10 to 1000 bosons with a Gaussian well with a core in one dimension

N identical bosons move in the one-dimensional continuum at zero total momentum, with H = Σpᵢ²/2m + Σv(rᵢⱼ) and
v(r) = 30 exp(−(r/0.3)²) − 10 exp(−r²).
Units are ħ = m = 1. Bound ε, the ground-state energy divided by the number of pairs N(N − 1)/2, for N = 10, 25, 50 and 1000.

Bounds are rounded outwards (lower ones down, upper ones up), as are the terms that add up to them. Percentages come from the printed numbers.

H is the sum over pairs of h = ap² + v with a = 2/N, so ε is at least h's lowest level (Hall–Post). Averaging over triples or quadruples instead needs the ground state of three or four bosons with ħ²/m = 3a/2 or 2a, which Temple's inequality can enclose. A real state also has a structure factor S(q) = 1 + (N − 1)⟨exp(iq·r)⟩ ≥ 0, which the pair problem ignores. Any φ with a positive Fourier transform makes use of it: Σφ(rᵢⱼ) ≥ −Nφ(0)/2, so ε is at least the lowest level of h − φ, less φ(0)/(N − 1). For φ = Σc exp(−(r/b)²) the condition is Σcb exp(−b²q²/4) > 0, which is checked for all q. Where S is negative, φ is fitted with up to two, four and six Gaussians, and a fit is shown only if it closes a further 1% of the gap. From above, a Gaussian in which r has variance s gives ε ≤ a/4s + 30/√(1 + 2s/0.3²) − 10/√(1 + 2s), and a Hartree state puts every particle in one even orbital of freer shape.

N = 10. At a = 0.2, ε ≥ −3.795. Three bosons could give at most −8.279/3, but no gain was certified. Four bosons could give at most −12.681/6, but no gain was certified. The lowest level of h has S(3.93) ≈ −4.93, which no real state can have. With φ = 40.8 exp(−(r/0.51)²) − 29.3 exp(−(r/0.71)²), ε ≥ −1.113 − 11.5/9 ≥ −2.391 (0.2 s). With φ = 22.5 exp(−(r/0.46)²) + 11.1 exp(−(r/0.66)²) − 32.3 exp(−(r/0.93)²) + 9.6 exp(−(r/1.3)²), ε ≥ −0.790 − 10.9/9 ≥ −2.002 (0.5 s). At s = 6.61, ε ≤ 0.008 − 0.184 = −0.176, and the Hartree state gives −0.181.

N = 25. At a = 0.08, ε ≥ −4.659. Three bosons could give at most −10.631/3, but no gain was certified. Four bosons could give at most −16.792/6, but no gain was certified. The lowest level of h has S(4.36) ≈ −17.3, which no real state can have. With φ = 56.5 exp(−(r/0.46)²) − 40.5 exp(−(r/0.64)²), ε ≥ −0.717 − 16/24 ≥ −1.384 (0.2 s). With φ = 23.3 exp(−(r/0.32)²) + 15.8 exp(−(r/0.46)²) − 13.5 exp(−(r/0.64)²) − 6.5 exp(−(r/0.92)²), ε ≥ −0.511 − 19.1/24 ≥ −1.307 (0.6 s). With six Gaussians, ε ≥ −0.326 − 18/24 ≥ −1.076 (0.9 s). At s = 6.37, ε ≤ 0.004 − 0.185 = −0.181, and the Hartree state gives −0.186.

N = 50. At a = 0.04, ε ≥ −5.138. Three bosons could give at most −11.983/3, but no gain was certified. Four bosons could give at most −19.265/6, but no gain was certified. The lowest level of h has S(4.59) ≈ −39.3, which no real state can have. With φ = 67.7 exp(−(r/0.44)²) − 48.8 exp(−(r/0.61)²), ε ≥ −0.846 − 18.9/49 ≥ −1.232 (0.4 s). With φ = 25.7 exp(−(r/0.3)²) + 8 exp(−(r/0.44)²) − 2.3 exp(−(r/0.61)²) − 11.2 exp(−(r/0.87)²), ε ≥ −0.504 − 20.2/49 ≥ −0.917 (0.7 s). With six Gaussians, ε ≥ −0.359 − 19.5/49 ≥ −0.757 (1.2 s). At s = 6.29, ε ≤ 0.002 − 0.185 = −0.183, and the Hartree state gives −0.188.

N = 1000. At a = 0.002, ε ≥ −6.125. The lowest level of h has S(5.15) ≈ −954, which no real state can have. With φ = 77.2 exp(−(r/0.39)²) − 55 exp(−(r/0.54)²), ε ≥ −2.104 − 22.2/999 ≥ −2.127 (1.2 s). With φ = 23.9 exp(−(r/0.27)²) − 0.8 exp(−(r/0.39)²) + 18.2 exp(−(r/0.54)²) − 20.4 exp(−(r/0.78)²), ε ≥ −0.691 − 20.9/999 ≥ −0.712 (2.2 s). With six Gaussians, ε ≥ −0.402 − 20.4/999 ≥ −0.423 (3.3 s). At s = 6.21, ε ≤ 0.001 − 0.185 = −0.184, and the Hartree state gives −0.190.

Summary. The Hall–Post gap runs up to the Hartree bound, so it includes that state's own error. It is relative to the Hartree state's binding energy, and the next column gives the share of it that this step closes.
N | Hall–Post gap | φ | energy per particle
10 | 1997% | 50% | [−9.009, −0.8145]
25 | 2405% | 80% | [−12.92, −2.232]
50 | 2633% | 89% | [−18.55, −4.606]
1000 | 3124% | 96% | [−211.3, −94.90]